One electron on the bare nuclei of C₃H₄NOP (SMILES Pc1ncco1)

The 10 nuclei of C₃H₄NOP are fixed by this idealized Z-matrix, in bohr and degrees:
P1
C2 P1 3.45
N3 C2 2.5 P1 123
C4 N3 2.6 C2 104 P1 180
C5 C4 2.6 N3 110 C2 0
O6 C5 2.55 C4 108 N3 0
H7 P1 2.65 C2 97 N3 −25
H8 P1 2.65 C2 97 N3 −125
H9 C4 2.05 N3 122 C2 180
H10 C5 2.05 C4 135 N3 180
One nonrelativistic electron in ℝ³ has H = −½Δ − Σ Zᵢ/rᵢ in atomic units. We enclose the deepest levels of this ion, C₃H₄NOP⁵¹⁺.

Bounds are rounded outwards (lower ones down, upper ones up). Percentages come from the printed numbers.

Near a nucleus Z, the other 9 attract by Φ + U₁ + U₂ + …, where the multipole Uₗ has the angular mean square (Mₗrˡ)²/(2l+1), so M₁ is the field. Its 1s level should be near e = −Z²/2 − Φ. Distances are shown rounded, but all sums use them unrounded.
P1: Φ = 6/3.45 + 7/5.25 + 6/7.38 + 6/7.44 + 8/5.37 + 2×1/2.65 + 2×1/9.22 ≈ 7.155, so e ≈ −119.655. The fields, 0.50 from C2, 0.28 from O6, 0.25 from N3, 0.14 from H7 and 5 more, combine to M₁ = 1.21; M₂ = 0.204 and M₃ = 0.071.
O6: Φ = 15/5.37 + 6/2.62 + 7/4.28 + 6/4.17 + 6/2.55 + 1/7.03 + 1/5.69 + 1/6.16 + 1/3.93 ≈ 11.249, so e ≈ −43.249. The fields, 0.92 from C5, 0.87 from C2, 0.52 from P1, 0.38 from N3 and 5 more, combine to M₁ = 1.94; M₂ = 0.513 and M₃ = 0.222.

Cutting space into disjoint balls and their exterior, with Neumann conditions, lowers every level. For a nucleus alone in a ball of radius d, the slopes of hydrogen's regular s and p solutions at Zd give floors, in units of Z²: P (d = 1) has its first two levels above −0.501×225 and −0.126×225; O (d = 0.7) has its first two levels above −0.503×64 and −0.181×64; N (d = 0.7) has no level under −0.508×49; C (d = 0.7) has no level under −0.522×36; H (d = 0.6) has no level under −2.557. In N3's ball the others attract by at most Σ Z/(distance − 0.7) ≈ 15/4.55 + 6/1.8 + 6/1.9 + 6/3.56 + 8/3.58 + 1/4.56 + 1/5.93 + 1/3.38 + 1/5.59, which rounds up to 14.6. The exterior's potential is harmonic, so it is lowest on some ball's surface. For each ball, here are that attraction, the floors under its first two levels, and the floor under the potential on its surface.
ball | others | first | second | surface
P1 | 9.3 | −122.1 | −37.7 | −24.3
C2 | 18.0 | −36.8 | – | −26.6
N3 | 14.6 | −39.5 | – | −24.6
C4 | 14.5 | −33.3 | – | −23.1
C5 | 14.8 | −33.6 | – | −23.4
O6 | 14.2 | −46.4 | −25.8 | −25.7
H7 (the worst H) | 13.7 | −16.3 | – | −15.4
So at most 2 levels lie under ρ = −39.5, set by N3's first level, and the ground energy is at least −122.1, against −1352 for the united atom. The balls tried give no ρ a full hartree above the 1s levels of C and N, so those aren't enclosed.

With that count, Temple's lower bound lies about σ²/(−39.5 − e) under the energy of a trial function with variance σ². A plain 1s has σ² ≈ M₁²/Z² + 9M₂²/2Z⁴ + 45M₃²/Z⁶. The factor 1 + Σ Uₗ(1/(lZ²) + r/((l+1)Z)), over l ≤ L, cancels those multipoles and gains about 9M₁²/4Z⁴ + 15M₂²/2Z⁶ + 525M₃²/8Z⁸.
P1: σ² ≈ 1.21²/225 + 0.204²/11250 + 0.071²/253125 ≈ 0.0065, and with every remainder bounded it is at most 0.0065, costing 0.0065/80.2 = 8.1×10⁻⁵. Polarizing gains 6.5×10⁻⁵ + 2.7×10⁻⁸ + 1.3×10⁻¹⁰, and leaves σ² ≤ 4.2×10⁻⁶, 5.2×10⁻⁸, 3.1×10⁻⁸ for L = 1, 2, 3.
O6: σ² ≈ 1.94²/64 + 0.513²/910 + 0.222²/5825 ≈ 0.059, and with every remainder bounded it is at most 0.060, costing 0.060/3.75 = 0.016. Polarizing gains 0.0021 + 7.5×10⁻⁶ + 1.9×10⁻⁷, and leaves σ² ≤ 0.00037, 4.3×10⁻⁵, 3.2×10⁻⁵ for L = 1, 2, 3.

Lehmann's method treats the 2 functions together: if (H−λ)(H−ρ) is negative on the span of m of them, m levels lie between λ and ρ. Terms between sites are bounded by Cauchy–Schwarz. This and Ritz's upper bounds take 0.2 s of interval arithmetic. The table has each level's enclosure without polarization, its widths before rounding as L grows, and the best enclosure.
level | near | L=0 | widths at L=1, 2, 3 | best | width/Φ
1 | P1 | [−119.655195, −119.655113] | 5×10⁻⁸, 6×10⁻¹⁰, 3×10⁻¹⁰ | [−119.655178017, −119.655178016] | 1×10⁻⁸%
2 | O6 | [−43.265, −43.249] | 0.0001, 1×10⁻⁵, 7×10⁻⁶ | [−43.251146, −43.251138] | 7×10⁻⁵%

To more digits O6's e is in [−43.2490656, −43.2490655], so level 2 lies between 0.00207 and 0.00209 below it. The balls' −122.1 was 2.0% too low.